Bottom of the lowest band, from local energies, in a tetragonal lattice with space group P4₃

A particle in the infinite continuum has H = −∇² + V, where

V = 3 C₁ + 2.5 C₂
C₁ = sin x sin z + sin y cos z
C₂ = sin(x + y) cos z + sin(x − y) sin z

The coordinates are the phases bᵢ·r of the cell's reciprocal basis, so ∇² = ∂x² + ∂y² + 0.75∂z², with energies in units of ħ²b₁²/2m. Reciprocal vectors G = (h, j, l) have integer entries, and |G|² = h² + j² + 0.75l². Bound the least energy E₀, which is measured from V's mean.

Bounds are rounded outwards (lower ones down, upper ones up). Percentages come from the printed numbers.

Term by term V ≥ −(3×2 + 2.5×2) = −11, and subdividing the cell proves V ≥ v = −6.36. To improve on E₀ ≥ −6.36, write H = (∇ + ∇S)†·(∇ + ∇S) + ε, with S real and periodic. Here ε = V + ∇²S − |∇S|² is the local energy of exp(−S). The first term is nonnegative and annihilates exp(−S), so min ε ≤ E₀ ≤ max ε (Barta).

Build S from C₁ and C₂. Each symmetrized wave C below has −∇²C = tC, so its coefficient in ∇Cᵢ·∇Cⱼ is that in CᵢCⱼ times (tᵢ + tⱼ − t)/2.

wave | t | size at most
C₁ | 1.75 | 2
C₂ | 2.75 | 2
C₃ = cos x + cos y | 1 | 2
C₄ = cos 2x + cos 2y | 4 | 2
C₅ = cos x cos 2z − cos y cos 2z | 4 | 2
C₆ = cos x sin 2z − cos y sin 2z | 4 | 2
C₇ = cos(2x − y) + cos(x + 2y) | 5 | 2
C₈ = sin x sin y sin 2z | 5 | 1
C₉ = cos 2x cos 2z − cos 2y cos 2z | 7 | 2
C₁₀ = cos 2x sin 2z − cos 2y sin 2z | 7 | 2
C₁₁ = cos 2x cos 2y | 8 | 1
C₁₂ = cos(2x + y) sin 2z − cos(x − 2y) sin 2z | 8 | 2
C₁₃ = cos(2x − y) cos 2z − cos(x + 2y) cos 2z | 8 | 2
C₁₄ = sin 2x sin 2y cos 2z | 11 | 1

C₁² = 1/2 − (1/4) C₄ + C₈ + (1/4) C₉, so |∇C₁|² = 7/8 + (1/16) C₄ − (3/4) C₈ − (7/16) C₉
C₁C₂ = (1/4) C₃ + (1/4) C₅ − (1/4) C₆ − (1/4) C₇ − (1/4) C₁₂ + (1/4) C₁₃, so ∇C₁·∇C₂ = (7/16) C₃ + (1/16) C₅ − (1/16) C₆ + (1/16) C₇ + (7/16) C₁₂ − (7/16) C₁₃
C₂² = 1/2 − (1/2) C₁₀ − (1/2) C₁₁ + (1/2) C₁₄, so |∇C₂|² = 11/8 + (3/8) C₁₀ + (5/8) C₁₁ − (11/8) C₁₄

For S = s₁C₁ + s₂C₂, ε has mean −0.875 s₁² − 1.375 s₂², and its terms include C₁ times 3 − 1.75 s₁ and C₂ times 2.5 − 2.75 s₂.

The coefficients 12/7 and 10/11 would make ∇²S cancel V. Tuned for a term-by-term estimate, S = 0.67 C₂ gives
ε = −0.6172375 + 3 C₁ + 0.6575 C₂ − 0.1683375 C₁₀ − 0.2805625 C₁₁ + 0.6172375 C₁₄.
The waves add up to at most 8.550 in size, so E₀ ≥ −9.17, which is no better than v.

Tuned for the true minimum, S = 0.76 C₁ + 0.47 C₂ gives
ε = −0.8091375 + 1.67 C₁ + 1.2075 C₂ − 0.31255 C₃ − 0.0361 C₄ − 0.04465 C₅ + 0.04465 C₆ − 0.04465 C₇ + 0.4332 C₈ + 0.2527 C₉ − 0.0828375 C₁₀ − 0.1380625 C₁₁ − 0.31255 C₁₂ + 0.31255 C₁₃ + 0.3037375 C₁₄.
Subdivision proves −3.47 ≤ ε ≤ 3.4 everywhere.

Since min ε is concave in S, it can be maximized numerically, and then proved by subdivision. The listed waves join S in order of their terms' sizes in the last ε above. The shortfall is measured from the upper end of −2.656 ≤ E₀ ≤ −2.655, which Ritz's method and a Schur complement give in 501 fully symmetric functions (the ground state is positive, so it has that symmetry).

waves in S | rounded coefficients of C₁, C₂ | E₀ ≥ | relative shortfall | time
C₁ and C₂ | 0.76, 0.47 | −3.47 | 31% | 0.1 s
+ C₃, C₁₂ | 0.82, 0.52 | −3.31 | 25% | 0.8 s
+ C₈, C₉, C₁₃ | 0.98, 0.59 | −3.08 | 16% | 2.7 s
+ C₄, C₅, C₆, C₇, C₁₀, C₁₁, C₁₄ | 0.93, 0.62 | −2.91 | 9.6% | 0.5 s
+ 14 more from the previous row's ε | 1.0, 0.66 | −2.81 | 5.8% | 0.97 s

Second-order perturbation theory gives −3²×(1/2)/1.75 − 2.5²×(1/2)/2.75 ≈ −3.708, which is provably too low, by about 40% of |E₀|.

Scale V by λ, and compare the first row's bound and relative shortfall with those of the Schur complement on the 7 functions of least t, which lowers λV among the rest to a floor proved afresh for each λ. Barta's bounds use the unrounded coefficients.

λ | E₀ at most | floor of λV | rounded coefficients in S | Barta | Schur
0.25 | −0.2274 | −1.59 | 0.32, 0.18 | −0.464 (104%) | −0.2321 (2.1%)
1 | −2.655 | −6.36 | 0.76, 0.47 | −3.47 (31%) | −3.92 (48%)
4 | −17.0 | −25.5 | 1.6, 1.1 | −18.9 (11%) | −26.7 (57%)
16 | −83.9 | −102 | 3.3, 2.4 | −87.7 (4.5%) | −120.1 (43%)

Barta's bound is the higher only at λ = 1, 4 and 16.